Raising a 2-RDM bound without knowing the answer: 10 electrons in 7 orbitals of the cation C[OH+]O with its O3–H8 bond stretched to 1.55 Å

The cation CH₅O₂⁺ (SMILES C[OH+]O, with its heavy atoms numbered from the left), with its O3–H8 bond stretched from 0.98 to 1.55 Å. Bond lengths in Å: O2–O3 1.42. We keep 10 electrons in 7 localized RHF/cc-pVDZ orbitals, and freeze the other 16. Filled in the mean field: 1 = s(O3), 2 = σ(O2–O3), 3 = sp(O2), 4 = p(O3), 5 = σ(O3–H8). Empty: 6 = σ*(O3–H8), 7 = σ*(O2–O3).

H = Σ h_pq E_pq + ½ Σ (pq|rs)(E_pq E_rs − δ_qr E_ps), where E_pq = a_p†a_q + b_p†b_q, and a and b annihilate up and down electrons. Our bounds are for this finite model, defined by these rounded integrals, with h_pq = h_qp, (pq|rs) = (qp|rs) = (rs|pq) and all others zero. Repulsion integrals under 15 were replaced by their mean field. All energies are in millihartree.
h11 = −6286, h22 = −6026, h33 = −4938, h44 = −5852, h55 = −5389, h66 = −3943, h77 = −5581, h12 = −329, h13 = 28, h15 = −277, h16 = −35, h17 = 206, h23 = −196, h24 = 1, h25 = −210, h26 = 56, h27 = 498, h34 = 24, h35 = −65, h36 = 34, h37 = −239, h45 = −1, h56 = −1156, h57 = 62, h67 = −14
(11|11) = 877, (11|22) = 515, (11|33) = 303, (11|44) = 762, (11|55) = 597, (11|66) = 435, (11|77) = 637, (22|22) = 759, (22|33) = 602, (22|44) = 534, (22|55) = 460, (22|66) = 343, (22|77) = 691, (33|33) = 901, (33|44) = 324, (33|55) = 303, (33|66) = 251, (33|77) = 529, (44|44) = 799, (44|55) = 614, (44|66) = 442, (44|77) = 628, (55|55) = 677, (55|66) = 542, (55|77) = 533, (66|66) = 594, (66|77) = 390, (77|77) = 723
(12|12) = 37, (14|14) = 138, (15|15) = 67, (16|16) = 39, (17|17) = 85, (23|23) = 40, (24|24) = 23, (25|25) = 19, (27|27) = 214, (37|37) = 33, (45|45) = 40, (46|46) = 15, (47|47) = 32, (56|56) = 169, (57|57) = 27
(11|15) = −34, (11|16) = −42, (11|17) = 35, (11|26) = −21, (11|27) = −187, (11|37) = 30, (11|56) = 200, (11|57) = 19, (11|67) = 32, (22|12) = 45, (22|17) = −83, (22|23) = 29, (22|25) = 27, (22|26) = −15, (22|27) = 55, (22|37) = 33, (22|56) = 121, (22|57) = −25, (33|17) = −59, (33|23) = 24, (33|25) = 18, (33|27) = 189, (33|36) = −34, (33|56) = 44, (33|57) = −16, (44|12) = 27, (44|15) = 24, (44|25) = 16, (44|27) = −174, (44|37) = 31, (44|56) = 191, (55|15) = 65, (55|16) = 38, (55|23) = 15, (55|25) = 18, (55|27) = −137, (55|37) = 26, (55|56) = 116, (66|15) = 33, (66|16) = 35, (66|26) = 17, (66|27) = −84, (66|36) = 16, (66|37) = 17, (66|56) = −40, (77|12) = 31, (77|17) = −50, (77|25) = 20, (77|27) = −42, (77|37) = 30, (77|56) = 160, (77|57) = −16
(12|17) = −51, (12|27) = −22, (14|24) = 23, (14|45) = 33, (14|47) = −22, (15|16) = 49, (15|17) = 19, (16|17) = 18, (17|57) = 17, (23|37) = 33, (24|47) = −25, (25|57) = −21, (27|56) = −66, (45|46) = 23, (57|67) = 17

We want a good lower bound on the energy E of the lowest singlet, and will compare with a trial state only at the end. The variational 2-RDM (two-electron reduced density matrix) lower bound, or bootstrap, is a semidefinite program. Its unknowns are the one- and two-body moments (expectation values), and it minimizes ⟨H⟩ under conditions that the true state meets. The moments that it finds, the minimizer, need not be those of any state. They can be taken real, and averaged over spin rotations. We start with the sum rules ⟨N⟩ = 10, ⟨E_pq N⟩ = 10⟨E_pq⟩ and ⟨S²⟩ = 0, and with ⟨O†O⟩ ≥ 0 for every O that removes two electrons (the P condition), adds two (Q) or moves one (G). At each step we try further conditions, going on to larger ones, up to a limit, if none gains much. We shortlist them by their results, and from that list keep the cheapest that gains at least half as much as the best.

For orbital 1, say, n1 = E11, m1 = 2 − n1, S1 is its spin, and s1 and d1 project on single and double occupation. Numbers are computed in floating point unless they are called proved. Proved bounds are rounded outwards. Unproved energies and gains can be off by 1 in their last digit, as we round them so that they add up. Working uses the printed numbers, an expectation value given without working uses the unrounded moments, and a 0 may be a small number rounded.

Step 1. P, Q and G give −33727.452. We show a few of the moments, rounded, in units of 10⁻⁴.
moment | meaning | minimizer
n6 | electrons in σ*(O3–H8) | 1257
m5 | holes in σ(O3–H8) | 1137
n7 | electrons in σ*(O2–O3) | 642
m5n6 | holes in σ(O3–H8) times electrons in σ*(O3–H8) | 2093
m2n7 | holes in σ(O2–O3) times electrons in σ*(O2–O3) | 985
n6n7 | electrons in σ*(O3–H8) times electrons in σ*(O2–O3) | 789
S5·S6 | spin correlation of σ(O3–H8) and σ*(O3–H8) | −131
S2·S7 | spin correlation of σ(O2–O3) and σ*(O2–O3) | −47
S6·S7 | spin correlation of σ*(O3–H8) and σ*(O2–O3) | −43
E65² | a pair from σ(O3–H8) to σ*(O3–H8) | −4049
E72² | a pair from σ(O2–O3) to σ*(O2–O3) | −2821
E72E65 | electrons from σ(O2–O3) to σ*(O2–O3) and from σ(O3–H8) to σ*(O3–H8) | 1501

Erdahl's T1 condition is ⟨O†O + OO†⟩ ≥ 0 for any sum O of products of three annihilators. The three-body terms cancel. T2 is like T1, but for products of a creator followed by two annihilators. The negative eigenvalues of the whole T1 matrix, over spin orbitals, add up to −912 in those units, with most weight on products of the orbitals 266 (13%), 557 (11%), 257 (10%) and 267 (9%). Those of T2 add up to −6989, led by 6†57 (8%), 5†26 (7%), 6†56 (4%) and 5†56 (4%).

To find the numbered tests, we scan thousands of simple inequalities at the minimizer, and pick a few that it breaks, favouring short ones with a large estimated gain.

(1) The spin of σ(O3–H8) can couple to σ*(O2–O3) only while that holds one electron, and S5·S7 is −¾ in a singlet and ¼ in a triplet. So S5·S7 ≤ ¼ s7.
⟨¼ s7 − S5·S7⟩ = ¼(82) − 33 = −12.5, which is impossible.

(2) The spin of σ*(O2–O3) can't pair fully with σ(O2–O3) and σ*(O3–H8) at once. They have spin j ≤ 1, and its product with a spin ½ is at least −(j + 1)/2. So S7·(S2 + S6) ≥ −s7.
⟨s7 + S2·S7 + S6·S7⟩ = 82 + (−47) + (−43) = −8, which is impossible.

Braces limit O to some orbitals. Three sets in braces give the orbitals for each of O's three factors. Doublet or quartet limits O to that spin. We can ask that a few orbitals have a positive reduced density matrix, with only the electron numbers and spins that the other orbitals can complete. Its higher moments are new unknowns, shared with any other condition on those orbitals.
A condition's cost is its number of Lagrange multipliers: one for an equation or inequality, and r(r + 1)/2 for each spin block with r rows, which makes 3724 for P, Q and G. Its least eigenvalue is that of its matrix at the current minimizer, in the moments' units, with a row for each distinct product of operators. Its gain is the rise in the bound when we add it and solve again. A density matrix has a row for each allowed state. Higher moments are chosen to make the least eigenvalue as large as possible, even where kept conditions share them.
To search for good orbitals for a type of condition, we estimate the gains of many choices, solve with up to three of the most promising, and list the best. Other candidates may just take the orbitals of a numbered test. In all we solve with 13 conditions, and list 8.
condition | cost | least eigenvalue | gain
(2) alone | 1 | – | 0.012
density matrix of {5,7} | 15 | −6.5 | 0.041
(2) for every choice of orbitals | 105 | – | 0.023
T1 on {2,5,6,7} | 220 | −96 | 0.916
density matrices of {2,5,6}, {2,6,7} and {5,6,7} | 273 | −15 | 1.162
quartet T2 on {2,3,5,6,7}†{2,6,7}{5,6,7} | 465 | −98 | 1.468
T1 on {6,7}{1,2,6}{1,2,5,7} | 480 | −82 | 1.135
T2 on {2,7}†{6,7}{1,2,5,6} | 570 | −81 | 1.494
We keep T1 on {2,5,6,7}, and the bound rises to −33726.536.

Step 2. From here on we mostly pick moments that have changed a lot, or that a test below depends on.
moment | meaning | last minimizer | minimizer
m2m5 | holes in σ(O2–O3) times holes in σ(O3–H8) | 554 | 217
m2n6 | holes in σ(O2–O3) times electrons in σ*(O3–H8) | 630 | 266
m5n7 | holes in σ(O3–H8) times electrons in σ*(O2–O3) | 678 | 319
E65 | an electron from σ(O3–H8) to σ*(O3–H8) | −1169 | −1204
E72E56 | electrons from σ(O2–O3) to σ*(O2–O3) and from σ*(O3–H8) to σ(O3–H8) | −492 | −446

The negative eigenvalues of T1 add up to −336, led by 566 (9%), 277 (9%), 257 (9%) and 256 (8%). Those of T2 add up to −3303, led by 6†27 (4%), 5†56 (4%), 7†67 (3%) and 7†27 (3%).

T2′ extends T2 by letting each of its two squares add its own single annihilators, on any of the same orbitals, to O.
We solve with 18 conditions, and list 9.
condition | cost | least eigenvalue | gain
quartet T2 on {2,6,7}†{2,6,7}{5,6,7} | 171 | −23 | 0.304
T1 on {1,3,5,6} | 220 | −8.7 | 0.089
doublet T2 on {1,2,5,7}†{1,5,6}{1,5,6} | 666 | −32 | 0.656
T1 on {1,6,7}{2,5,6}{1,2,5,7} | 721 | −23 | 0.423
T2 on {2,6,7}†{6,7}{2,5,6,7} | 786 | −33 | 0.536
T1 on {1,2,5,6,7} | 875 | −25 | 0.523
density matrices of {1,5,6,7} and {2,5,6,7} | 1014 | −2.8 | 2.245
T1 on {6,7}{1,2,3,5,7}{1,2,5,6,7} | 1312 | −30 | 0.606
T2′ on {2,6,7}†{2,5,6,7}{2,5,6,7} | 1767 | −40 | 0.758
We keep the density matrices of {1,5,6,7} and {2,5,6,7}, and the bound rises to −33724.291.

Step 3.
moment | meaning | last minimizer | minimizer
m2n6 | holes in σ(O2–O3) times electrons in σ*(O3–H8) | 266 | 143
m5n7 | holes in σ(O3–H8) times electrons in σ*(O2–O3) | 319 | 159
n6n7 | electrons in σ*(O3–H8) times electrons in σ*(O2–O3) | 422 | 194
E51² | a pair from s(O3) to σ(O3–H8) | 150 | 114
E52E76 | electrons from σ(O2–O3) to σ(O3–H8) and from σ*(O3–H8) to σ*(O2–O3) | 374 | 248

The negative eigenvalues of T1 add up to −66, led by 366 (16%), 277 (16%), 566 (16%) and 477 (8%). Those of T2 add up to −684, led by 5†56 (3%), 4†36 (3%), 5†36 (3%) and 6†56 (2%).

We solve with 14 conditions, and list 8.
condition | cost | least eigenvalue | gain
density matrices of {2,4,6}, {3,4,6}, {4,5,6} and {4,6,7} | 364 | −0.22 | 0.022
density matrix of {2,3,6,7} | 507 | −0.33 | 0.174
T1 on {1,3,6}{3,5,6}{1,5,6,7} | 650 | −3.1 | 0.019
T2′ on {2,6,7}†{2,5,6,7}{2,5,6,7} | 1767 | 2.0 | 0.000
T1 on {1,2,3,4,5,7} | 2695 | −6.2 | 0.119
T2 on {1,2,3,5,6,7}†{5,6}{1,2,3,5,6} | 5559 | −13 | 0.109
all of T1 | 6958 | −8.6 | 0.330
T2′ on {1,2,3,5,6}†{1,2,5,6}{2,3,6,7} | 13773 | −24 | 0.410
The last addition has cut the gain of T2′ on {2,6,7}†{2,5,6,7}{2,5,6,7} from 0.758 to 0.000. We keep all of T1, and the bound rises to −33723.961.

Step 4. The unit is now 10⁻⁵.
moment | meaning | last minimizer | minimizer
m4 | holes in p(O3) | 288 | 255
n6n7 | electrons in σ*(O3–H8) times electrons in σ*(O2–O3) | 1941 | 1681
S4·S6 | spin correlation of p(O3) and σ*(O3–H8) | −21 | −20
S6·S7 | spin correlation of σ*(O3–H8) and σ*(O2–O3) | −128 | −78
E41² | a pair from s(O3) to p(O3) | 346 | 313

The negative eigenvalues of T2 add up to −3730, led by 5†56 (3%), 4†36 (3%), 3†56 (3%) and 5†36 (2%).

(3) An odd number of electrons in σ*(O3–H8) leaves a net spin. With Y = n6 − 1 and T = 2 S4 + S6, Y + 2Tz is odd, so its square is at least 1, and averaging over rotations gives 3Y² + 4T² ≥ 3.
⟨Y²⟩ = ⟨1 − n6 + 2 d6⟩ = 100000 − 12064 + 2(4887) = 97710
⟨T²⟩ = ⟨3 s4 + ¾ s6 + 4 S4·S6⟩ = 3(10) + ¾(2290) + 4(−20) = 1667.5
⟨3Y² + 4T² − 3⟩ = 3(97710) + 4(1667.5) − 300000 = −200, which is impossible.

We solve with 5 conditions, and list 4.
condition | cost | least eigenvalue | gain
density matrix of {4,6} | 15 | −2.1 | 0.005
(3) for every choice of orbitals | 42 | – | 0.004
density matrix of {2,3,4,6} | 507 | −1.4 | 0.031
T2 on {1,2,3,5,6,7}†{1,5,6,7}{1,2,3,5,6} | 20961 | −91 | 0.354
We keep T2 on {1,2,3,5,6,7}†{1,5,6,7}{1,2,3,5,6}, and the bound rises to −33723.607.

We stop here, as the conditions' gains have become small next to their total so far.

How much is still missing? The bound has risen by 3.845, while the sum of T2's negative eigenvalues, in units of 10⁻⁴, has gone from −6989 to −175. But that sum can't see what T2 itself misses, so a small one doesn't mean a small gap. To know, we need an upper bound.
A configuration lists the number of electrons in each orbital. The upper bound comes from a trial state, here the lowest singlet eigenvector, at −33723.087. Its main configurations, with their weights rounded down, are 2222200 90.6%, 2222020 4.1%, 2022202 1.7%, 2222110 1.2%, 2122111 0.43%, 1222120 0.32%. So the gap was 4.365 and is now 0.520, with 88% of it closed.

These four additions cost 29153. Leaving out each addition in turn would lose 0.000, 0.075, 0.191 and 0.354. So T1 on {2,5,6,7} could now be dropped. For comparison, P, Q and G would leave 1.848 with all of T1 at a cost of 6958, or 0.130 with all of T2′ at a cost of 74781.

For the conditions that we kept, the Lagrange multipliers write H as a constant plus terms with nonnegative expectation values (a sum-of-squares certificate, too long to print). Rounding them and the trial state, checking in exact arithmetic and rounding the result outwards proves −33723.607 ≤ E ≤ −33723.086.
Evaluating the certificate in the trial state shows where the remaining gap is, rounded so as to add up: 0.076 in Q, 0.179 in G, 0.044 in the density matrices of {1,5,6,7} and {2,5,6,7}, 0.062 in all of T1 and 0.159 in T2 on {1,2,3,5,6,7}†{1,5,6,7}{1,2,3,5,6}. The other conditions have under 0.001 each.